Bounds along a uniform stretch of NBe⁹⁺

Two electrons move in the continuum around fixed nuclei: N and Be are a distance R apart. In atomic units Ĥ = h₁ + h₂ + 1/r₁₂ + 28/R, with h = −∇²/2 − 7/r_N − 4/r_Be, and the last term of Ĥ is the Coulomb energy among the centres. The point group is C∞v, of whose rotations about the z axis only multiples of 45° are used to sort the states. Enclose the lowest singlet and triplet at R = 0.3, 0.6 and 1.25, and the two-electron levels between those sizes.

Bounds are rounded outwards (lower ones down, upper ones up), with a²L rounded down and the tangents' coefficients up. Gaps come from the printed numbers.

Certified lower bounds on the lowest few levels of h are:

R | 1σ | 2σ | 3σ | 1π
0.3 | −38.578 | −18.570 | −11.829 | −13.579
0.6 | −31.349 | −18.392 | −10.074 | −11.653
1.25 | −27.720 | −13.820 | −9.576 | −9.234

The electrons' repulsion is positive, so filling those levels gives a lower bound, called bare. Bazley's bound restores part of the repulsion, by the Cauchy–Schwarz inequality 1/r₁₂ ≥ (Q r₁₂ Q)⁻¹ on a set Q of orbital pairs. Correlated Gaussians give the upper bound. If that lies below Bazley's bound ρ on the next level of the same symmetry (or a later one, if several are treated together), their residual, weighted by the inverse kinetic energy, gives a third lower bound (Temple and Lehmann). The lowest singlet has no node and so is totally symmetric, while for other spins the lower bounds are taken over every symmetry and Gaussians are tried in the likeliest. The leading configurations' weights are uncertified. These first tables omit the Coulomb energy among the centres, and give in brackets the gap to the upper bound as a share of the trial function's mean electron repulsion W.

R | lowest singlet found | W | bare | Bazley | ρ | best enclosure
0.3 | ¹Σ⁺ (1σ)² over 99% | 4.203 | −77.156 | −73.141 (7.7%) | −54.1 | [−72.8191210, −72.8190981] (0.00054%)
0.6 | ¹Σ⁺ (1σ)² 99% | 3.944 | −62.698 | −58.914 (8.8%) | −39.79 (above two levels) | [−58.568202, −58.568114] (0.0022%)
1.25 | ¹Σ⁺ (1σ)² over 99% | 4.059 | −55.440 | −51.665 (11%) | −40.66 | [−51.1984767, −51.1984521] (0.00061%)

R | lowest triplet found | W | bare | Bazley | ρ | best enclosure
0.3 | ³Σ⁺ 1σ 2σ over 99% | 2.265 | −57.148 | −54.886 (2.1%) | −48.85 | [−54.838775, −54.838300] (0.021%)
0.6 | ³Σ⁺ 1σ 2σ over 99% | 1.669 | −49.741 | −48.065 (1.6%) | −39.99 | [−48.037625, −48.037490] (0.0081%)
1.25 | ³Σ⁺ 1σ 2σ over 99% | 0.865 | −41.540 | −40.665 (2.6%) | −35.91 | [−40.642840, −40.642726] (0.013%)

R | triplet − singlet with Bazley's bounds | with the best
0.3 | [17.9330981, 18.302700] | [17.9803231, 17.9808210]
0.6 | [10.503114, 10.876510] | [10.530489, 10.530712]
1.25 | [10.5334521, 11.022274] | [10.5556121, 10.5557507]

Scaling lengths by R turns R²Ĥ into a kinetic energy plus R times a fixed potential, so for the total energy R²E is concave. At each size a, adding the centres' unrounded energy gives totals L ≤ E ≤ U. Chords of a²L bound R²E from below, and the trial function, of kinetic energy T, gives the tangent a²T + a(U − T)R from above. U is raised by 0.0001, which covers the rounding of T for R ≥ a/2.

a | singlet [L, U] | T | a²L | tangent | halfway to the next size
0.3 | [20.5142, 20.5144] | 48.0753 | 1.8462 | 4.3268 − 8.2682R | E(0.45) ∈ [−6.1, 3.0]
0.6 | [−11.9016, −11.9013] | 43.5589 | −4.2846 | 15.6813 − 33.2761R | E(0.925) ∈ [−29, −17]
1.25 | [−28.7985, −28.7983] | 44.7245 | −44.9977 | 69.8821 − 91.9035R | —

a | triplet [L, U] | T | a²L | tangent | halfway to the next size
0.3 | [38.4945, 38.4952] | 45.6128 | 3.4645 | 4.1052 − 2.1352R | E(0.45) ∈ [7.3, 14.8]
0.6 | [−1.3710, −1.3707] | 37.3594 | −0.4936 | 13.4494 − 23.2380R | E(0.925) ∈ [−17.0, −9.4]
1.25 | [−18.2429, −18.2426] | 32.3271 | −28.5046 | 50.5111 − 63.2121R | —